Testing second-order perturbation theory for a three-term power-law potential in two dimensions

(a) A particle in two dimensions has H = −∇² + V with V = r²/2 − r/10 − 21/r (ħ²/2m = 1). E₀ is its lowest energy with angular momentum ℓ = 3. Let C be the energy through second order in P = r²/2 − r/10. First order is too high and the second-order term is negative, which suggests E₀ ≥ C. Prove or refute this.
(b) As in (a), with V = r²/2 − 2r/5 − 21/r and P = r²/2 − 2r/5.

Bounds are rounded outwards (lower ones down, upper ones up), and in the proof C is rounded towards E₀. Gaps and percentages come from the rounded numbers as printed.

(a) Writing ψ = r³e^(3iθ)f(r) makes f a radial function in 8 dimensions, with ∇²f = f″ + 7f′/r and weight r⁷.

Without P the state is φ = e^(−3r), at energy −9. Averaging over the normalized φ², ⟨rⁿ⁺¹⟩/⟨rⁿ⟩ = (n + 8)/6, so ⟨r⟩ = 4/3, ⟨r²⟩ = 2, ⟨r³⟩ = 10/3, ⟨r⁴⟩ = 55/9 and ⟨r⁵⟩ = 110/9. Then the first order is ⟨r²/2 − r/10⟩ = 1 − 2/15 = 13/15. The correction gφ solves −∇²g + 6g′ = −r²/2 + r/10 + 13/15, and matching powers gives g = −r³/36 − 13r²/240. The second order is
  ⟨g(P − 13/15)⟩ = ⟨−r⁵/72 − 7r⁴/288 + 637r³/21600 + 169r²/3600⟩ = −55/324 − 385/2592 + 637/6480 + 169/1800 = −8171/64800
so C = −9 + 13/15 − 8171/64800 < −8.2594.

For real W(r), integrating ‖f′ + Wf‖² by parts gives H = A†A + U, with A = d/dr + W and U = V + div W − W², where div W = W′ + 7W/r (it is enough to treat f that vanish near r = 0). As A†A ≥ 0, E₀ ≥ inf U, and a number lies under U if the difference can be written with no negative term. With W = kr + b + a/r, U = (1/2 − k²)r² − (2bk + 1/10)r − 2ak − b² + 8k + (−2ab + 7b − 21)/r + (6a − a²)/r², and inf U is largest near a = 0.0714, b = 2.80 and k = 0.300. For W = 3r/10 + 14/5 + 3/(40r),
  div W = 12/5 + 98/(5r) + 9/(20r²) and W² = 9r²/100 + 42r/25 + 1577/200 + 21/(50r) + 9/(1600r²)
  U = 41r²/100 − 89r/50 − 1097/200 − 91/(50r) + 711/(1600r²)
  r²(U + 33/4) = 41r⁴/100 − 89r³/50 + 553r²/200 − 91r/50 + 711/1600 = (r − 3/2)²[(41/100)(r − 55/82)² + 157/24600] + (1/600)(r − 3)² ≥ 0
so E₀ ≥ −33/4 = −8.25. That exceeds C, so the claim is true here.

Upper bound. The mean energy of any trial state is at least E₀. The state f = e^(−ar) has ⟨rⁿ⁺¹⟩/⟨rⁿ⟩ = (n + 8)/(2a), and kinetic energy a². So ⟨H⟩ = a² + 9/a² − 2/(5a) − 6a, which has a minimum near a = 3.24, and a = 13/4 gives E₀ ≤ 169/16 + 144/169 − 8/65 − 39/2 < −8.2085.

A more flexible state does better. Take f = (1 − 9r/32)φ with φ = e^(−45r/16), so that f′/φ = 405r/512 − 99/32. Averaging over the normalized φ², ⟨rⁿ⁺¹⟩/⟨rⁿ⟩ = 8(n + 8)/45, so ⟨1/r⟩ = 45/56, ⟨r⟩ = 64/45, ⟨r²⟩ = 512/225, ⟨r³⟩ = 8192/2025 and ⟨r⁴⟩ = 720896/91125. Then
  norm = ⟨81r²/1024 − 9r/16 + 1⟩ = 9/50 − 4/5 + 1 = 19/50
  kinetic = ⟨164025r²/262144 − 40095r/8192 + 9801/1024⟩ = 729/512 − 891/128 + 9801/1024 = 4131/1024
  potential = ⟨81r⁴/2048 − 2961r³/10240 + 89r²/160 − 9017r/5120 + 189/16 − 21/r⟩ = 352/1125 − 1316/1125 + 1424/1125 − 9017/3600 + 189/16 − 135/8 = −859/120
and E₀ ≤ (4131/1024 − 859/120)/(19/50) < −8.2214.

So −8.2500 ≤ E₀ ≤ −8.2214, a gap of 0.27% of the kinetic energy (10.5). Numerically (uncertified) E₀ ≈ −8.22364. On the same scale the lower bound misses it by 0.25%, and the upper bounds −8.2085 and −8.2214 by 0.14% and 0.021%. C ≈ −8.25943 lies below the numerical E₀ by 0.34% of that scale.

(b) Without P the state is φ = e^(−3r), at energy −9. Averaging over the normalized φ², ⟨rⁿ⁺¹⟩/⟨rⁿ⟩ = (n + 8)/6, so ⟨r⟩ = 4/3, ⟨r²⟩ = 2, ⟨r³⟩ = 10/3, ⟨r⁴⟩ = 55/9 and ⟨r⁵⟩ = 110/9. Then the first order is ⟨r²/2 − 2r/5⟩ = 1 − 8/15 = 7/15. The correction gφ solves −∇²g + 6g′ = −r²/2 + 2r/5 + 7/15, and matching powers gives g = −r³/36 − 7r²/240. The second order is
  ⟨g(P − 7/15)⟩ = ⟨−r⁵/72 − r⁴/288 + 133r³/5400 + 49r²/3600⟩ = −55/324 − 55/2592 + 133/1620 + 49/1800 = −5291/64800
so C = −9 + 7/15 − 5291/64800 < −8.6149.

With W = kr + b + a/r, U = (1/2 − k²)r² − (2bk + 2/5)r − 2ak − b² + 8k + (−2ab + 7b − 21)/r + (6a − a²)/r², and inf U is largest near a = 0.0787, b = 2.78 and k = 0.267. For W = r/4 + 45/16 + 1/(16r),
  div W = 2 + 315/(16r) + 3/(8r²) and W² = r²/16 + 45r/32 + 2033/256 + 45/(128r) + 1/(256r²)
  U = 7r²/16 − 289r/160 − 1521/256 − 213/(128r) + 95/(256r²)
  r²(U + 689/80) = 7r⁴/16 − 289r³/160 + 3419r²/1280 − 213r/128 + 95/256 = (r − 13/20)²[(7/16)(r − 99/70)² + 41/89600] + (1/512)(r − 77/100)² + 11/640000 ≥ 0
so E₀ ≥ −689/80 = −8.6125. That exceeds C, so the claim is true here.

Upper bound. The state f = e^(−ar) has ⟨rⁿ⁺¹⟩/⟨rⁿ⟩ = (n + 8)/(2a), and kinetic energy a². So ⟨H⟩ = a² + 9/a² − 8/(5a) − 6a, which has a minimum near a = 3.20, and a = 13/4 gives E₀ ≤ 169/16 + 144/169 − 32/65 − 39/2 < −8.5777.

A more flexible state does better. Take f = (1 − 11r/40)φ with φ = e^(−11r/4), so that f′/φ = 121r/160 − 121/40. Averaging over the normalized φ², ⟨rⁿ⁺¹⟩/⟨rⁿ⟩ = 2(n + 8)/11, so ⟨1/r⟩ = 11/14, ⟨r⟩ = 16/11, ⟨r²⟩ = 288/121, ⟨r³⟩ = 5760/1331 and ⟨r⁴⟩ = 11520/1331. Then
  norm = ⟨121r²/1600 − 11r/20 + 1⟩ = 9/50 − 4/5 + 1 = 19/50
  kinetic = ⟨14641r²/25600 − 14641r/3200 + 14641/1600⟩ = 1089/800 − 1331/200 + 14641/1600 = 6171/1600
  potential = ⟨121r⁴/3200 − 1221r³/4000 + 18r²/25 − 3181r/1600 + 231/20 − 21/r⟩ = 18/55 − 3996/3025 + 5184/3025 − 3181/1100 + 231/20 − 33/2 = −3917/550
and E₀ ≤ (6171/1600 − 3917/550)/(19/50) = −57463/6688 < −8.5919.

So −8.6125 ≤ E₀ ≤ −8.5919, a gap of 0.20% of the kinetic energy (10.2). Numerically (uncertified) E₀ ≈ −8.59323. On the same scale the lower bound misses it by 0.19%, and the upper bounds −8.5777 and −8.5919 by 0.15% and 0.013%. C ≈ −8.61498 lies below the numerical E₀ by 0.21% of that scale.